Three-index conditions on a few orbitals: formaldazine (H₂CNNCH₂) with its C1–N1–N2–C2 dihedral at 60°, (8e, 7o)

The model geometry is C2, with these bond lengths in Å: C1–N1, C2–N2 1.26; N1–N2 1.27; C1–H1, C2–H3 1.09; C1–H2, C2–H4 1.08. Angles: N2–N1–C1 132°, H1–C1–N1 124°, H2–C1–N1 118°. Dihedrals: C2–N2–N1–C1 102°, N2–N1–C1–H1 −10°, H2–C1–N1–N2 169°. From there the two halves turn rigidly about N1–N2, until the dihedral C1–N1–N2–C2 is 60°. H is the Coulomb Hamiltonian of 8 electrons in the 7 natural orbitals of a ¹A CASSCF/6-31G solution, with 11 inner orbitals (6 a, 5 b) kept full. This finite model is defined by its integrals in double precision, and its lower bounds say nothing about the continuum.

Orbitals (C2 labels; main atomic weights):
1 (b): nonbonding; N 2p 73%, N 2s 23%
2 (a): σ(N1–N2); N 2p 84%, N 2s 12%
3 (b): π(C–N); N 2p 55%, C 2p 41%
4 (a): π(C–N); C 2p 58%, N 2p 42%
5 (b): π*(C–N); C 2p 59%, N 2p 40%
6 (a): π*(C–N, N–N); N 2p 58%, C 2p 42%
7 (b): σ*(N1–N2); N 2p 65%, N 2s 32%

The determinant Φ with occupations |2222000⟩ lies at −186.7518 hartree. E is H's lowest singlet eigenvalue, in millihartree (mEh) from there, and −E will be called the correlation energy. On which orbitals must T1 and T2′ be imposed to mend the DQG lower bound?

Energy bounds are rounded outwards (lower ones down, upper ones up). The gaps and percentages that follow come from the printed numbers.

⟨H⟩ is linear in the one- and two-electron density matrices (the moments), so its minimum under conditions that every state obeys is a lower bound, here certified in interval arithmetic. The minimizing moments are called the optimum. With annihilators a, occupations n = a†a and their total N, ⟨B†B⟩ ≥ 0 for any linear combination B of monomials aa (D), a†a† (Q) or a†a (G). For aaa (T1) or a†aa (T2), the three-electron terms cancel in ⟨B†B + BB†⟩ ≥ 0. T2′ is ⟨B†B + CC†⟩ ≥ 0, where C is of type a†aa and B adds single annihilators to it. The moments are spin-invariant, and obey the sum rules ⟨X(N − 8)⟩ = ⟨XS_z⟩ = 0 for X = 1 or a†a.

Full CI (254 ¹A functions) gives a state Ψ with the leading weights |2222000⟩ 0.894, |2211110⟩ 0.041, |2220200⟩ 0.016, |2202200⟩ 0.015, |2220020⟩ 0.0095, |2022002⟩ 0.0056 and occupations 1.988, 1.981, 1.911, 1.900, 0.113, 0.086, 0.020. Ψ proves E ≤ −104.825 and is numerically exact, so a lower bound's gap to that is its own slack. DQG gives E ≥ −114.34 in 0.08 s, a gap of 9.515 mEh, or 9.1% of the correlation energy.

Restricted to k orbitals, T1 and T2′ are matrices with one row for each operator, or k(2k² − k + 1) spin-adapted rows. The DQG optimum, with (uncertified) occupations 1.979, 1.976, 1.908, 1.892, 0.128, 0.093, 0.024, violates them by over 10⁻⁵ on 7 of the 21 pairs, 32 of the 35 triples and 35 of the 35 quadruples of orbitals. An eigenvalue is the least value of a condition's mean square over B with coefficients of norm 1. Each line below adds the conditions on one of the most violated sets to DQG, or on all sets of a size at once, as separate matrices.
orbitals | rows | lowest eigenvalue | E ≥ | DQG gap closed
{1,5} | 14 | −0.0015 | −114.34 | 0%
{3,7} | 14 | −0.0012 | −114.33 | 0.1%
{1,3,5} | 48 | −0.0038 | −114.30 | 0.4%
{2,4,7} | 48 | −0.0032 | −114.13 | 2.2%
{1,3,4} | 48 | −0.0025 | −114.32 | 0.2%
{2,4,5,7} | 116 | −0.0058 | −113.26 | 11%
{1,3,4,5} | 116 | −0.0049 | −114.14 | 2.1%
{3,4,5,6} | 116 | −0.0048 | −113.81 | 5.6%
{1,3,5,7} | 116 | −0.0047 | −114.06 | 2.9%
all pairs | 294 | – | −114.31 | 0.3%
all triples | 1680 | – | −113.52 | 8.6%
all quadruples | 4060 | – | −111.50 | 30%

Now grow the best of those quadruples, 2 [σ(N1–N2)], 4 [π(C–N)], 5 [π*(C–N)] and 7 [σ*(N1–N2)], by adding each time the orbital that exposes the lowest eigenvalue. The DQG optimum violates T1 on the set. For B = a₇↑a₅↓a₂↑ (braces are anticommutators), {B†, B} = n₂↑n₅↓n₇↑ + (1−n₂↑)(1−n₅↓)(1−n₇↑) = 1 − n₂↑ − n₅↓ − n₇↑ + n₂↑n₅↓ + n₂↑n₇↑ + n₅↓n₇↑ has the mean 0.001 in Ψ, but −0.002 in that optimum. With 116 rows on {2,4,5,7} (0.1 s), E ≥ −113.26: 11% of the DQG gap is closed.

Adding orbital 1, 3 or 6 would expose an eigenvalue of −0.0034, −0.0064 or −0.0022, so 3 [π(C–N)] is next. The previous optimum violates T1 on the enlarged set. Take B₁ = a₅↑a₄↓a₄↑ and B₂ = a₅↑a₃↓a₃↑.
rounded mean of | Ψ | optimum
{B₁†, B₁} = n₄↑n₄↓n₅↑ + (1−n₄↑)(1−n₄↓)(1−n₅↑) = 1 − n₄↑ − n₄↓ − n₅↑ + n₄↑n₄↓ + n₄↑n₅↑ + n₄↓n₅↑ | 0.0261 | 0.0240
{B₂†, B₂} = n₃↑n₃↓n₅↑ + (1−n₃↑)(1−n₃↓)(1−n₅↑) | 0.0223 | 0.0207
{B₁†, B₂} = [n₅↑ + (1−n₅↑)]a†₄↑a†₄↓a₃↓a₃↑ = a†₄↑a†₄↓a₃↓a₃↑ | 0.0225 | 0.0229
In the last column the cross term's size exceeds the Cauchy–Schwarz limit √(0.0240×0.0207) = 0.0223. For B = B₁ − B₂, ⟨B†B + BB†⟩ = 0.0240 + 0.0207 − 2×0.0229 = −0.0011, against 0.0034 in Ψ.
The previous optimum violates T2′ on the enlarged set. Take B₁ = a†₄↓a₃↑a₂↑ and B₂ = a†₃↓a₄↑a₂↑.
rounded mean of | Ψ | optimum
{B₁†, B₁} = n₂↑n₃↑(1−n₄↓) + (1−n₂↑)(1−n₃↑)n₄↓ = n₄↓ + n₂↑n₃↑ − n₂↑n₄↓ − n₃↑n₄↓ | 0.0270 | 0.0306
{B₂†, B₂} = n₂↑(1−n₃↓)n₄↑ + (1−n₂↑)n₃↓(1−n₄↑) | 0.0210 | 0.0156
{B₁†, B₂} = −[n₂↑ + (1−n₂↑)]a†₃↑a†₃↓a₄↓a₄↑ = −a†₃↑a†₃↓a₄↓a₄↑ | −0.0225 | −0.0229
In the last column the cross term's size exceeds the Cauchy–Schwarz limit √(0.0306×0.0156) = 0.0218. For B = 2B₁ + 3B₂, ⟨B†B + BB†⟩ = 4×0.0306 + 9×0.0156 − 12×0.0229 = −0.0120, against 0.0270 in Ψ. With 230 rows on {2,3,4,5,7} (0.2 s), E ≥ −112.80: 16% of the DQG gap is closed.

Adding orbital 1 or 6 would expose an eigenvalue of −0.0073 or −0.0058, so 1 [nonbonding] is next. The previous optimum violates T1 on the enlarged set. Take B₁ = a₇↑a₅↑a₂↓ and B₂ = a₇↑a₂↑a₁↓.
rounded mean of | Ψ | optimum
{B₁†, B₁} = n₂↓n₅↑n₇↑ + (1−n₂↓)(1−n₅↑)(1−n₇↑) = 1 − n₂↓ − n₅↑ − n₇↑ + n₂↓n₅↑ + n₂↓n₇↑ + n₅↑n₇↑ | 0.0026 | 0.0026
{B₂†, B₂} = n₁↓n₂↑n₇↑ + (1−n₁↓)(1−n₂↑)(1−n₇↑) | 0.0008 | −0.0002
{B₁†, B₂} = [n₇↑ + (1−n₇↑)]a†₂↓a†₅↑a₂↑a₁↓ = a†₂↓a†₅↑a₂↑a₁↓ | 0.0001 | −0.0017
The last column's −0.0002 for B₂ is already impossible, and the cross term makes it worse. For B = B₁ + 2B₂, ⟨B†B + BB†⟩ = 0.0026 − 4×0.0002 − 4×0.0017 = −0.0050, against 0.0062 in Ψ.
The previous optimum violates T2′ on the enlarged set. Take B₁ = a†₃↓a₄↑a₁↑, B₂ = a†₁↓a₄↑a₃↑ and B₃ = a†₃↓a₄↑a₃↑.
rounded mean of | Ψ | optimum
{B₁†, B₁} = n₁↑(1−n₃↓)n₄↑ + (1−n₁↑)n₃↓(1−n₄↑) = n₃↓ − n₁↑n₃↓ + n₁↑n₄↑ − n₃↓n₄↑ | 0.0210 | 0.0205
{B₂†, B₂} = (1−n₁↓)n₃↑n₄↑ + n₁↓(1−n₃↑)(1−n₄↑) | 0.0070 | 0.0084
{B₃†, B₃} = n₃↑(1−n₃↓)n₄↑ + (1−n₃↑)n₃↓(1−n₄↑) | 0.0023 | 0.0026
{B₁†, B₂} = −[n₄↑ + (1−n₄↑)]a†₁↑a†₁↓a₃↓a₃↑ = −a†₁↑a†₁↓a₃↓a₃↑ | −0.0051 | −0.0083
{B₁†, B₃} = [(1−n₃↓)n₄↑ − n₃↓(1−n₄↑)]a†₁↑a₃↑ = −(n₃↓ − n₄↑)a†₁↑a₃↑ | 0.0017 | 0.0064
{B₂†, B₃} = −[n₃↑n₄↑ − (1−n₃↑)(1−n₄↑)]a†₃↓a₁↓ = (1 − n₃↑ − n₄↑)a†₃↓a₁↓ | 0.0015 | 0.0012
For B = B₁ + B₂ − 2B₃, the last column gives ⟨B†B + BB†⟩ = 0.0205 + 0.0084 + 4×0.0026 − 2×0.0083 − 4×0.0064 − 4×0.0012 = −0.0077, against 0.0142 in Ψ. With 402 rows on {1,2,3,4,5,7} (0.5 s), E ≥ −110.50: 40% of the DQG gap is closed.

Orbital 6 [π*(C–N, N–N)] comes last. With 644 rows on {1,2,3,4,5,6,7} (1.2 s), E ≥ −105.132: 97% of the DQG gap is closed, and 0.307 mEh (0.29% of the correlation energy) is left.

Leaving one orbital out loses part of the full gain, from DQG to T1 and T2′ on all orbitals:
orbital | occupation in Ψ | E ≥ | share of the full gain lost
1 [nonbonding] | 1.988 | −110.38 | 57%
2 [σ(N1–N2)] | 1.981 | −110.91 | 63%
3 [π(C–N)] | 1.911 | −111.01 | 64%
4 [π(C–N)] | 1.900 | −110.70 | 60%
5 [π*(C–N)] | 0.113 | −110.66 | 60%
6 [π*(C–N, N–N)] | 0.086 | −110.50 | 58%
7 [σ*(N1–N2)] | 0.020 | −110.53 | 59%